Which operators carry a lower bound: 7 electrons in 5 orbitals of the carbon dioxide anion

The carbon dioxide anion (CO₂⁻, SMILES O=[C][O-], with its heavy atoms numbered from the left). It lies in the yz plane. Bond lengths in Å: O1–C, C–O3 1.25. We keep 7 electrons in 5 delocalized ROHF/6-31G* orbitals of the doublet, named by their main parts, and freeze the other 16. Filled in the mean field: 1 = π(O1–C) + π(C–O3), 2 = πx(O1–C), 3 = π(O1–C) − π(C–O3). Half filled: 4 = σ*(O1–C–O3). Empty: 5 = πx*(O1–C–O3).

Let a_p and b_p remove an up and a down electron from orbital p, and E_pq = a_p†a_q + b_p†b_q. Then H = Σ h_pq E_pq + ½ Σ (pq|rs) (E_pq E_rs − δ_qr E_ps) is defined by these rounded integrals, with h_pq = h_qp and (pq|rs) = (qp|rs) = (rs|pq). Any others are set to zero. That can drop small repulsion integrals, apart from their mean field, which we add to h. With that and the rounding, this H is only a model of the active space. Energies are in millihartree.
h11 = −2704, h22 = −2962, h33 = −2619, h44 = −2298, h55 = −2346, h13 = −326, h14 = 14, h25 = −175, h34 = 157
(11|11) = 452, (11|22) = 422, (11|33) = 460, (11|44) = 417, (11|55) = 430, (22|22) = 652, (22|33) = 438, (22|44) = 381, (22|55) = 442, (33|33) = 495, (33|44) = 378, (33|55) = 408, (44|44) = 528, (44|55) = 469, (55|55) = 536
(12|12) = 15, (13|13) = 206, (14|14) = 81, (15|15) = 14, (23|23) = 17, (24|24) = 10, (25|25) = 97, (34|34) = 55, (35|35) = 8, (45|45) = 36
(11|14) = −17, (11|25) = 11, (22|13) = 170, (22|14) = −29, (22|25) = 117, (22|34) = −81, (33|14) = −60, (33|25) = 38, (44|14) = 80, (44|25) = −39, (55|14) = 39, (55|25) = −39
(12|23) = 15, (12|24) = −3, (12|35) = 6, (12|45) = −9, (13|25) = 81, (13|34) = −97, (14|25) = −46, (15|23) = 6, (15|24) = −8, (15|45) = 14, (23|24) = −6, (23|35) = 6, (23|45) = −5, (24|35) = −4, (24|45) = −10, (25|34) = −42

E₀ is the lowest energy of this finite-basis H for 7 electrons with total spin 1/2. ⟨H⟩ is linear in the moments γ_pq = ⟨E_pq⟩ and Γ(pq|rs) = ⟨E_pq E_rs⟩ − δ_qr γ_ps, the spin-free one- and two-electron reduced density matrices (RDMs). As H is real, we can take the state to be real, with γ_pq = γ_qp and Γ(pq|rs) = Γ(rs|pq) = Γ(qp|sr). Minimizing ⟨H⟩ over all values of the moments that meet a chosen set of necessary conditions is a semidefinite program, and gives a lower bound (the variational 2-RDM method, or bootstrap).

Our operators are the excitations E_pq, the triplet excitations M_pq = √6 b_p†a_q, the singlet pairs S_pq = b_q a_p + b_p a_q, the triplet pairs T_pq = √6 a_q a_p, the hole pairs S† and T†, and c_p = √2 a_p and c†. The square roots only clear fractions. Averaging a state over all directions of its spin leaves γ and Γ unchanged, so we always do so, for trial states too. Then γ and Γ determine the averages of our operators' products. Normal ordering gives
⟨E_pq†E_rs⟩ = δ_pr γ_qs + Γ(qp|rs)
⟨M_pq†M_rs⟩ = 3δ_pr γ_qs − Γ(qp|rs) − 2Γ(qs|rp)
⟨S_pq†S_rs⟩ = Γ(pr|qs) + Γ(ps|qr)

The N-representability conditions that we impose are:
- Sum rules, two for the number of electrons and one for the total spin: Σ γ_pp = 7, Σ_r Γ(pq|rr) = 6γ_pq and Σ Γ(pq|qp) = −12.
- Box bounds: 0 ≤ γ_pp ≤ 2, 0 ≤ Γ(pp|qq) ≤ 4, and any other γ is within ±1 and Γ within ±2.
- ⟨A†A⟩ ≥ 0 for each single operator A above.
- The square O†O has ⟨O†O⟩ ≥ 0 for every real combination O of the operators in a chosen basis, so that their moment matrix ⟨A†B⟩ is positive semidefinite. It has a block for each type of operator, and the constant 1 counts as type E. Complete blocks give the P (S, T), Q (S†, T†) and G (E, M) conditions.

This H is small enough to diagonalize, so we do that first. To make a trial state, we take the main kets of the exact lowest state, and optimize and round their amplitudes. This trial state, which we don't normalize, gives an upper bound. In its kets, pq creates the singlet pair a_p†b_q† + a_q†b_p†, pp creates a_p†b_p†, and a lone p creates a_p†.
ψ = 200|11 22 33 4⟩ − 17|11 33 55 4⟩ − 9|11 25 44 3⟩ − 7|25 33 44 1⟩ + 6|11 24 33 5⟩ − 5|11 22 44 3⟩ − 4|11 44 55 3⟩ − 4|22 33 44 1⟩ + 4|22 33 55 1⟩ − 3|11 25 33 4⟩ − 3|22 33 55 4⟩ − 3|33 44 55 1⟩ + 2|12 33 44 5⟩
Its energy is U ≈ −10275.194, and its correlation energy, counted from its first ket, is 16.2. The orbitals hold 2.00, 1.97, 2.00, 1.01 and 0.03 electrons, each rounded separately. By the gap we mean U minus the lower bound, and by a gain or loss a rise or fall of the lower bound. We also use E₀ to judge our progress and decide when to stop.

We start with all 111 operators in the basis. The bound is then −10276.273, and the gap is 1.079. Adding the T1 and T2 conditions as well, ⟨O†O + OO†⟩ ≥ 0 for every cubic O, would leave 0.147. The question is which of our operators the bound needs, if we let the gap grow to a limit of about 4.7. Choices are made before rounding, and ties or very near ties are broken arbitrarily. Gains, losses and computed bounds follow from the rounded gaps, so a very small gain or loss shows as zero. Moments, matrix entries, weights and other diagnostics are each rounded from unrounded values, so they can disagree in the last digits, or show as zero when small. Numbers are computed in floating point unless they are called proved. Proved bounds are rounded outwards, and the windows between them come from the printed numbers, as do percentages. By the minimizer we mean the optimal moments, taken near their analytic centre if they aren't unique.

Leaving aside the smallest blocks:
block | operators | gap without it | gap with no other block
E | 26 | 11.91 | 43.3
M | 25 | 1.476 | 1124
S | 15 | 2.385 | 4097
S† | 15 | 17.86 | 3067
T | 10 | 1.079 | 7791
T† | 10 | 3.37 | 6695

The dual solution is a certificate: it writes ⟨H⟩ as the bound plus nonnegative terms, such as weighted squares. A term's slack is its value in ψ, so the slacks add up to the gap and show where the bound, or ψ, falls short. In a tight certificate, an operator's square can therefore have a large weight only if the operator nearly annihilates ψ. A certificate's split into squares isn't unique, so squares that we quote in different places can come from different splits.

These are some of the certificate's main squares:
weight | operator | slack
205 | E25 − 0.45 E14 − 0.42 E34 + 0.65 + … | 0.05
119 | T23† − 0.45 T12† − 0.21 T24† − 0.16 T15† + … | 0.03
106 | S22† + 0.39 S25† + 0.08 S55† + 0.06 S33† + … | 0.01
62 | M15 − 0.32 M32 + 0.29 M35 − 0.11 M12 + … | 0.04
22 | M25 − 0.37 M34 + 0.37 M55 − 0.17 M31 + … | 0.07
Since E25 puts an electron into the nearly full πx(O1–C), it nearly annihilates ψ, and its square averages to only 0.033 there.
Since T23† puts an electron into the nearly full π(O1–C) − π(C–O3), it nearly annihilates ψ, and its square averages to only 0.0071 there.
To see why S22† and S55† go together, note that S22†|11 33 55 4⟩ = S55†|11 22 33 4⟩. These kets have amplitudes −17 and 200 in ψ, so they cancel in S22† + 0.085 S55†. Its square averages to 0.0030 in ψ, against 0.031 for S22† alone.

We first remove the whole of blocks T, c and c†, which leaves a gap of 1.079. We then try removing each operator in turn, and drop E21, E33, E53, M11, M13, M14, M21, M23, M31, M33, S12, S13, S15, S23, S24, S34, S35, S45, T13† and T34†, which add little. That leaves a gap of 1.101. From here we remove one operator at a time. Removing an operator is like adding an infinite ε to its diagonal entry in the moment matrix. As ε grows, the bound falls at the rate Z, the operator's diagonal entry in the certificate's Gram matrix. But Z shrinks as other operators take over, at first over the range r = −Z/(dZ/dε). So Zr is a rough guide to the loss. It is usually too low, and far too low if the others can't take over fully. One extra solve gives Z and r for every operator, from the interior-point solver's Hessian on the central path at a barrier weight of gap/200. The first time, we try every removal by solving again. After that we try the four with the least Zr, five at random, and those that lost least when last tried. We take the one that loses least, and the tables show it with a random sample of the others that we tried.

Next we remove these, with the gap after each: M22 → 1.105; M12 → 1.108; S11 → 1.118; M45 → 1.124; E35 → 1.133.

With 66 operators left, the gap is 1.133. We try 11 removals, and show 6.
operator | Z | r | Zr | loss
E11 | 10 | 0.00083 | 0.008 | 0.014
E22 | 8.9 | 0.0011 | 0.010 | 0.018
E23 | 0.27 | 0.024 | 0.006 | 0.027
M43 | 0.0051 | 1.9 | 0.010 | 0.011
M53 | 0.0026 | 3.5 | 0.009 | 0.010
S45† | 0.87 | 0.57 | 0.50 | 0.843
We remove M53, which moves an electron from π(O1–C) − π(C–O3) to πx*(O1–C–O3) and flips its spin.
The new minimizer has Γ(33|55) = 0.057 (0.049 in ψ) and Γ(25|33) = −0.105 (−0.098 in ψ; coefficient 76 in ⟨H⟩, counting every term with this moment). For A = M35, B = M32, C = M42 and D = M53,
⟨A†A⟩ = 3γ55 − 2Γ(33|55) − Γ(35|53) = 0.00881
⟨A†B⟩ = 3γ25 − Γ(23|35) − 2Γ(25|33) = 0.00579, ⟨B†B⟩ = 3γ22 − 2Γ(22|33) − Γ(23|32) = 0.0066
⟨A†C⟩ = −Γ(24|35) − 2Γ(25|34) = −0.1415, ⟨B†C⟩ = −2Γ(22|34) − Γ(23|42) = −0.073, ⟨C†C⟩ = 3γ22 − 2Γ(22|44) − Γ(24|42) = 2.94
⟨A†D⟩ = −3Γ(35|35) = 0.094, ⟨B†D⟩ = −3Γ(23|53) = 0.004, ⟨C†D⟩ = −2Γ(23|54) − Γ(24|53) = 0.00, ⟨D†D⟩ = 3γ33 − 2Γ(33|55) − Γ(35|53) = 5.90
So O = A − 0.4B + 0.04C − 0.016D has ⟨O†O⟩ = −0.00049, against 0.0016 in ψ.

With 65 operators left, the gap is 1.143. We try 12 removals, and show 8.
operator | Z | r | Zr | loss
1 | 202 | 0.000052 | 0.011 | 0.016
E13 | 9.0 | 0.0018 | 0.016 | 0.016
E22 | 9.4 | 0.0010 | 0.009 | 0.018
E23 | 0.27 | 0.024 | 0.006 | 0.030
E41 | 1.3 | 0.82 | 1.1 | 1.95
E45 | 64 | 0.035 | 2.2 | 1.671
M41 | 0.0074 | 1.8 | 0.013 | 0.019
M43 | 0.0051 | 1.9 | 0.010 | 0.011
We remove M43, which moves an electron from π(O1–C) − π(C–O3) to σ*(O1–C–O3) and flips its spin.

With 64 operators left, the gap is 1.154. We try 10 removals, and show 6.
operator | Z | r | Zr | loss
E11 | 12 | 0.00078 | 0.009 | 0.015
E13 | 9.1 | 0.0018 | 0.016 | 0.015
E22 | 9.4 | 0.0011 | 0.010 | 0.018
E42 | 0.38 | 0.88 | 0.33 | 0.497
S55† | 0.74 | 2.1 | 1.6 | 2.90
T23† | 121 | 0.020 | 2.4 | 2.83
We remove E11, which counts the electrons in π(O1–C) + π(C–O3).

Next we remove E22, which leaves a gap of 1.175.

With 62 operators left, the gap is 1.175. We try 11 removals, and show 5.
operator | Z | r | Zr | loss
E14 | 47 | 0.0072 | 0.34 | 1.401
E54 | 0.34 | 0.38 | 0.13 | 0.139
M35 | 5.9 | 0.0027 | 0.016 | 0.041
M44 | 0.038 | 0.94 | 0.036 | 0.056
S33 | 0.0049 | 2.7 | 0.013 | 0.014
We remove S33, which takes a singlet pair from π(O1–C) − π(C–O3).

With 61 operators left, the gap is 1.189. We try 10 removals, and show 6.
operator | Z | r | Zr | loss
M24 | 0.35 | 0.050 | 0.018 | 0.034
M35 | 5.4 | 0.0029 | 0.016 | 0.039
M41 | 0.0070 | 1.8 | 0.013 | 0.016
M51 | 0.016 | 7.2 | 0.12 | 0.160
S14 | 0.040 | 0.55 | 0.022 | 0.021
S13† | 190 | 0.0015 | 0.29 | 13.01
We remove M41, which moves an electron from π(O1–C) + π(C–O3) to σ*(O1–C–O3) and flips its spin.

Next we remove S14, which leaves a gap of 1.230.

With 59 operators left, the gap is 1.230. We try 10 removals, and show 7.
operator | Z | r | Zr | loss
E23 | 0.32 | 0.022 | 0.007 | 0.034
E31 | 6.0 | 0.0050 | 0.030 | 0.176
E51 | 0.038 | 1.1 | 0.042 | 0.066
M24 | 0.37 | 0.053 | 0.020 | 0.039
M35 | 5.2 | 0.0033 | 0.017 | 0.044
S25 | 2.0 | 0.011 | 0.022 | 0.029
S13† | 189 | 0.0015 | 0.28 | 13.22
We remove S25, which takes a singlet pair from πx(O1–C) and πx*(O1–C–O3).
The new minimizer has Γ(45|45) = −0.008 (−0.001 in ψ; coefficient 36 in ⟨H⟩). For A = S55, B = S44, C = S25 and D = S22,
⟨A†A⟩ = 2Γ(55|55) = 0.0409
⟨A†B⟩ = 2Γ(45|45) = −0.0166, ⟨B†B⟩ = 2Γ(44|44) = 0.0269
⟨A†C⟩ = 2Γ(25|55) = 0.0168, ⟨B†C⟩ = 2Γ(24|54) = −0.0001, ⟨C†C⟩ = Γ(22|55) + Γ(25|52) = 0.019
⟨A†D⟩ = 2Γ(25|25) = −0.348, ⟨B†D⟩ = 2Γ(24|24) = 0.001, ⟨C†D⟩ = 2Γ(22|25) = −0.118, ⟨D†D⟩ = 2Γ(22|22) = 3.92
So O = A + 0.6B − 0.4C + 0.08D has ⟨O†O⟩ = −0.0026, against 0.012 in ψ.

With 58 operators left, the gap is 1.259. We try 11 removals, and show 6.
operator | Z | r | Zr | loss
1 | 27 | 0.0081 | 0.22 | 1.110
E23 | 0.32 | 0.022 | 0.007 | 0.033
M24 | 0.44 | 0.059 | 0.026 | 0.058
S14† | 65 | 0.011 | 0.72 | 2.47
S22† | 110 | 0.061 | 6.7 | 35.6
T14† | 6.5 | 0.0044 | 0.029 | 0.140
We remove E23, which moves an electron from π(O1–C) − π(C–O3) to πx(O1–C).
The new minimizer has Γ(15|32) = −0.026 (0.000 in ψ; coefficient 12 in ⟨H⟩), γ33 = 1.995, γ55 = 0.031, Γ(15|51) = −0.029 and Γ(23|32) = −1.968. For O = E15 + 0.6 E23,
⟨O†O⟩ = [γ55 + Γ(15|51)] + 0.36[γ33 + Γ(23|32)] + 1.2Γ(15|32) = 0.0020 + 0.0097 − 0.0312 = −0.0195, against 0.010 in ψ.

With 57 operators left, the gap is 1.292. We try 11 removals, and show 5.
operator | Z | r | Zr | loss
M24 | 0.44 | 0.064 | 0.028 | 0.063
M25 | 22 | 0.012 | 0.26 | 0.157
M35 | 4.2 | 0.0034 | 0.014 | 0.032
M44 | 0.054 | 1.1 | 0.059 | 0.089
S34† | 66 | 0.0077 | 0.51 | 10.46
We remove M35, which moves an electron from πx*(O1–C–O3) to π(O1–C) − π(C–O3) and flips its spin.
The new minimizer has Γ(33|55) = 0.058 (0.049 in ψ) and Γ(25|33) = −0.106 (−0.098 in ψ; coefficient 76 in ⟨H⟩). For A = M35, B = M32, C = M42 and D = M54,
⟨A†A⟩ = 3γ55 − 2Γ(33|55) − Γ(35|53) = 0.00841
⟨A†B⟩ = 3γ25 − Γ(23|35) − 2Γ(25|33) = 0.00626, ⟨B†B⟩ = 3γ22 − 2Γ(22|33) − Γ(23|32) = 0.0064
⟨A†C⟩ = −Γ(24|35) − 2Γ(25|34) = −0.1446, ⟨B†C⟩ = −2Γ(22|34) − Γ(23|42) = −0.074, ⟨C†C⟩ = 3γ22 − 2Γ(22|44) − Γ(24|42) = 2.94
⟨A†D⟩ = −3Γ(35|45) = 0.051, ⟨B†D⟩ = −Γ(23|54) − 2Γ(24|53) = 0.002, ⟨C†D⟩ = −3Γ(24|54) = 0.00, ⟨D†D⟩ = 3γ44 − 2Γ(44|55) − Γ(45|54) = 2.96
So O = A − 0.5B + 0.04C − 0.02D has ⟨O†O⟩ = −0.0010, against 0.0014 in ψ.

With 56 operators left, the gap is 1.324. We try 11 removals, and show 7.
operator | Z | r | Zr | loss
E13 | 15 | 0.0050 | 0.075 | 0.389
E44 | 23 | 0.0050 | 0.12 | 0.599
E51 | 0.014 | 1.4 | 0.020 | 0.122
M24 | 0.56 | 0.063 | 0.035 | 0.064
M32 | 8.1 | 0.0072 | 0.058 | 0.109
S33† | 90 | 0.024 | 2.2 | 82.8
T12† | 60 | 0.017 | 1.0 | 4.14
We remove M24, which moves an electron from σ*(O1–C–O3) to πx(O1–C) and flips its spin.
The new minimizer has Γ(11|55) = 0.058 (0.049 in ψ) and Γ(23|24) = 0.0027 (0.0000 in ψ; coefficient −12 in ⟨H⟩). For A = M32, B = M15, C = M24 and D = M51,
⟨A†A⟩ = 3γ22 − 2Γ(22|33) − Γ(23|32) = 0.00573
⟨A†B⟩ = −2Γ(13|25) − Γ(15|23) = 0.00474, ⟨B†B⟩ = 3γ55 − 2Γ(11|55) − Γ(15|51) = 0.0128
⟨A†C⟩ = −3Γ(23|24) = −0.0080, ⟨B†C⟩ = −2Γ(12|45) − Γ(15|42) = 0.0067, ⟨C†C⟩ = 3γ44 − 2Γ(22|44) − Γ(24|42) = 0.0442
⟨A†D⟩ = −2Γ(12|35) − Γ(15|32) = −0.033, ⟨B†D⟩ = −3Γ(15|15) = 0.075, ⟨C†D⟩ = −2Γ(14|25) − Γ(15|24) = −0.148, ⟨D†D⟩ = 3γ11 − 2Γ(11|55) − Γ(15|51) = 5.90
So O = A − 0.6B + 0.3C + 0.02D has ⟨O†O⟩ = −0.0011, against 0.0080 in ψ.

Next we remove these, with the gap after each: T14† → 1.447; T25† → 1.447; E24 → 1.456; M32 → 1.511; E51 → 1.527; M44 → 1.656.

With 49 operators left, the gap is 1.656. We try 13 removals, and show 8.
operator | Z | r | Zr | loss
E13 | 11 | 0.0061 | 0.067 | 0.307
E15 | 21 | 0.0012 | 0.025 | 1.324
E31 | 8.6 | 0.0045 | 0.039 | 0.258
M25 | 7.9 | 0.010 | 0.079 | 0.083
M42 | 0.20 | 1.8 | 0.36 | 0.576
M52 | 0.058 | 0.93 | 0.054 | 0.060
S55† | 0.86 | 3.0 | 2.6 | 19.64
T15† | 43 | 0.018 | 0.77 | 0.382
We remove M52, which moves an electron from πx(O1–C) to πx*(O1–C–O3) and flips its spin.
The new minimizer has Γ(35|54) = −0.007 (0.001 in ψ; coefficient 0 in ⟨H⟩) and Γ(22|55) = 0.021 (0.013 in ψ). For A = M25, B = M34, C = M55 and D = M52,
⟨A†A⟩ = 3γ55 − 2Γ(22|55) − Γ(25|52) = 0.0555
⟨A†B⟩ = −2Γ(23|45) − Γ(25|43) = 0.0000, ⟨B†B⟩ = 3γ44 − 2Γ(33|44) − Γ(34|43) = 0.0137
⟨A†C⟩ = −3Γ(25|55) = −0.0274, ⟨B†C⟩ = −Γ(34|55) − 2Γ(35|54) = 0.0215, ⟨C†C⟩ = 3γ55 − 3Γ(55|55) = 0.047
⟨A†D⟩ = −3Γ(25|25) = 0.537, ⟨B†D⟩ = −2Γ(24|35) − Γ(25|34) = −0.060, ⟨C†D⟩ = 3γ25 − 3Γ(25|55) = −0.184, ⟨D†D⟩ = 3γ22 − 2Γ(22|55) − Γ(25|52) = 5.87
So O = A − B + 0.6C − 0.1D has ⟨O†O⟩ = −0.011, against 0.017 in ψ.

Next we remove these, with the gap after each: M25 → 1.741; M34 → 1.925; M55 → 1.925.

With 45 operators left, the gap is 1.925. We try 10 removals, and show 7.
operator | Z | r | Zr | loss
1 | 19 | 0.010 | 0.19 | 1.09
E13 | 11 | 0.0066 | 0.073 | 0.295
E31 | 12 | 0.0054 | 0.065 | 0.304
E41 | 1.0 | 0.94 | 0.94 | 1.80
E45 | 72 | 0.14 | 10 | 2.30
S44† | 24 | 0.045 | 1.1 | 32.1
T15† | 38 | 0.020 | 0.76 | 0.340
We remove E13, which moves an electron from π(O1–C) − π(C–O3) to π(O1–C) + π(C–O3).
The new minimizer has Γ(13|41) = −0.007 (−0.020 in ψ; coefficient 0 in ⟨H⟩). For A = E14 and B = E13,
⟨A†A⟩ = γ44 + Γ(14|41) = 0.005
⟨A†B⟩ = γ34 + Γ(13|41) = 0.013, ⟨B†B⟩ = γ33 + Γ(13|31) = 0.007
So O = A − 0.9B has ⟨O†O⟩ = −0.013, against 0.0079 in ψ.

With 44 operators left, the gap is 2.220. We try 11 removals, and show 8.
operator | Z | r | Zr | loss
E15 | 21 | 0.0015 | 0.032 | 1.69
E31 | 15 | 0.0054 | 0.081 | 0.313
E32 | 12 | 0.0053 | 0.064 | 3.99
E42 | 0.43 | 1.0 | 0.43 | 0.685
E44 | 6.3 | 0.0070 | 0.044 | 0.307
M51 | 0.021 | 11 | 0.23 | 0.410
T15† | 45 | 0.021 | 0.95 | 37.6
T23† | 138 | 0.15 | 21 | 75.7
We remove E44, which counts the electrons in σ*(O1–C–O3). That makes S25† matter more: its loss rises from 163.0 to 531.
The new minimizer has γ25 = −0.0621 (−0.047 in ψ; coefficient −350 in ⟨H⟩), γ22 = 1.97, γ44 = 1.0066, γ55 = 0.036, Γ(25|25) = −0.186, Γ(25|44) = −0.0451, Γ(25|52) = 0.003 and Γ(44|44) = 0.013. For O = E44 − 0.9 E25 − 0.1 E52 − 1.1,
⟨O†O⟩ = [γ44 + Γ(44|44)] + 0.81[γ55 + Γ(25|52)] + 0.01[γ22 + Γ(25|52)] + 1.21 − 2Γ(25|44) − 2.2γ44 + 0.18Γ(25|25) + 2.2γ25 = 2.2809 (diagonal) − 2.2944 (cross terms) = −0.0135, against 0.012 in ψ.

Next we remove these, with the gap after each: E31 → 2.771; M51 → 3.22.

With 41 operators left, the gap is 3.22. We try 12 removals, and show 7.
operator | Z | r | Zr | loss
E15 | 14 | 0.0031 | 0.043 | 1.60
E32 | 9.3 | 0.012 | 0.11 | 4.03
E54 | 0.17 | 1.0 | 0.17 | 7.96
M42 | 0.19 | 1.5 | 0.29 | 0.42
S22 | 0.19 | 1.8 | 0.34 | 0.58
S55† | 1.2 | 4.8 | 5.8 | 50.9
T35† | 35 | 0.032 | 1.1 | 111.6
We remove M42, which moves an electron from πx(O1–C) to σ*(O1–C–O3) and flips its spin.
The new minimizer has Γ(11|55) = 0.067 (0.049 in ψ) and Γ(15|45) = −0.07 (−0.02 in ψ; coefficient 28 in ⟨H⟩). For A = M15, B = M54 and C = M42,
⟨A†A⟩ = 3γ55 − 2Γ(11|55) − Γ(15|51) = 0.017
⟨A†B⟩ = −3Γ(15|45) = 0.222, ⟨B†B⟩ = 3γ44 − 2Γ(44|55) − Γ(45|54) = 2.94
⟨A†C⟩ = −2Γ(14|25) − Γ(15|24) = −0.179, ⟨B†C⟩ = −3Γ(24|54) = 0.00, ⟨C†C⟩ = 3γ22 − 2Γ(22|44) − Γ(24|42) = 2.94
So O = A − 0.1B + 0.06C has ⟨O†O⟩ = −0.0089, against 0.022 in ψ.

Next we remove these, with the gap after each: M15 → 3.64; M54 → 3.64.

With 38 operators left, the gap is 3.64. We try 9 removals, and show 7.
operator | Z | r | Zr | loss
E12 | 4.7 | 0.013 | 0.061 | 4.04
E25 | 168 | 0.40 | 67 | 8.65
E32 | 6.8 | 0.0075 | 0.051 | 4.03
E34 | 54 | 0.0062 | 0.33 | 0.71
E42 | 0.27 | 0.82 | 0.22 | 0.42
S22 | 0.18 | 1.8 | 0.32 | 0.51
S44† | 23 | 0.030 | 0.69 | 204.1
We remove E42, which moves an electron from πx(O1–C) to σ*(O1–C–O3). That makes S45† matter more: its loss rises from 11.42 to 29.2.

With 37 operators left, the gap is 4.06. We try 12 removals, and show 5.
operator | Z | r | Zr | loss
E34 | 49 | 0.0058 | 0.28 | 0.67
S22 | 0.14 | 1.7 | 0.24 | 0.35
S11† | 93 | 0.065 | 6.0 | 695
T24† | 31 | 0.055 | 1.7 | 554
T45† | 0.54 | 4.0 | 2.2 | 4.12
We remove S22, which takes a singlet pair from πx(O1–C).

Every removal that we try now would take the gap past our limit, so we stop. A check of all the removals shows that the cheapest, of E34, would raise it to 5.31. We end with these 36 operators, for which the bound is −10279.60 and the gap is 4.41:
Complete blocks: S†
Block E: 1, E12, E14, E15, E25, E32, E34, E41, E43, E45, E52, E54, E55
Block S: S44, S55
Block T†: all but T13†, T14†, T25† and T34†

Losses don't add. Two operators that can stand in for each other lose more together than the sum, and two that need each other lose less. We try a random 40 of the 435 pairs that share an orbital or a block. These are the three that lose most relative to the sum, the two that lose least, and three more at random:
A | B | without A | without B | without both
E14 | E55 | 1.47 | 5.43 | 6.43
E14 | S44† | 1.47 | 246.8 | 404
E15 | E34 | 2.61 | 0.90 | 3.51
E15 | T35† | 2.61 | 118.1 | 399
E41 | S44† | 1.94 | 246.8 | 402
S24† | S34† | 630 | 461 | 907
S34† | S44† | 461 | 246.8 | 1062
T12† | T23† | 657 | 1039 | 1333

The sum-of-squares certificate for the conditions that we chose, rounded to rational numbers and verified in exact arithmetic, proves E₀ ≥ −10279.61. These are some of its main squares:
weight | operator | slack
198 | S23† + 0.47 S12† + 0.22 S15† − 0.22 S24† + … | 0.04
164 | E25 − 0.61 E14 − 0.26 E34 + 0.14 E52 + … | 0.61
156 | T23† − 0.5 T12† − 0.24 T15† − 0.24 T24† + … | 0.06
145 | S22† + 0.53 S25† + 0.09 S55† + 0.03 S33† + … | 0.24
80 | T15† − 0.47 T24† − 0.09 T35† + … | 0.04
74 | S24† + 0.5 S15† − 0.14 S45† + 0.09 S35† | 0.73
Note that E25|11 33 55 4⟩ = E52|11 22 33 4⟩. These kets have amplitudes −17 and 200 in ψ, so they cancel in E25 + 0.085 E52. Its square averages to 0.019 in ψ, against 0.033 for E25 alone.

With the trial state, we have proved −10279.61 ≤ E₀ ≤ −10275.19, a window of 4.42, or 27% of ψ's correlation energy. Our earlier diagonalization gave E₀ ≈ −10275.33, so the lower bound is off by 4.28 and the upper by 0.14.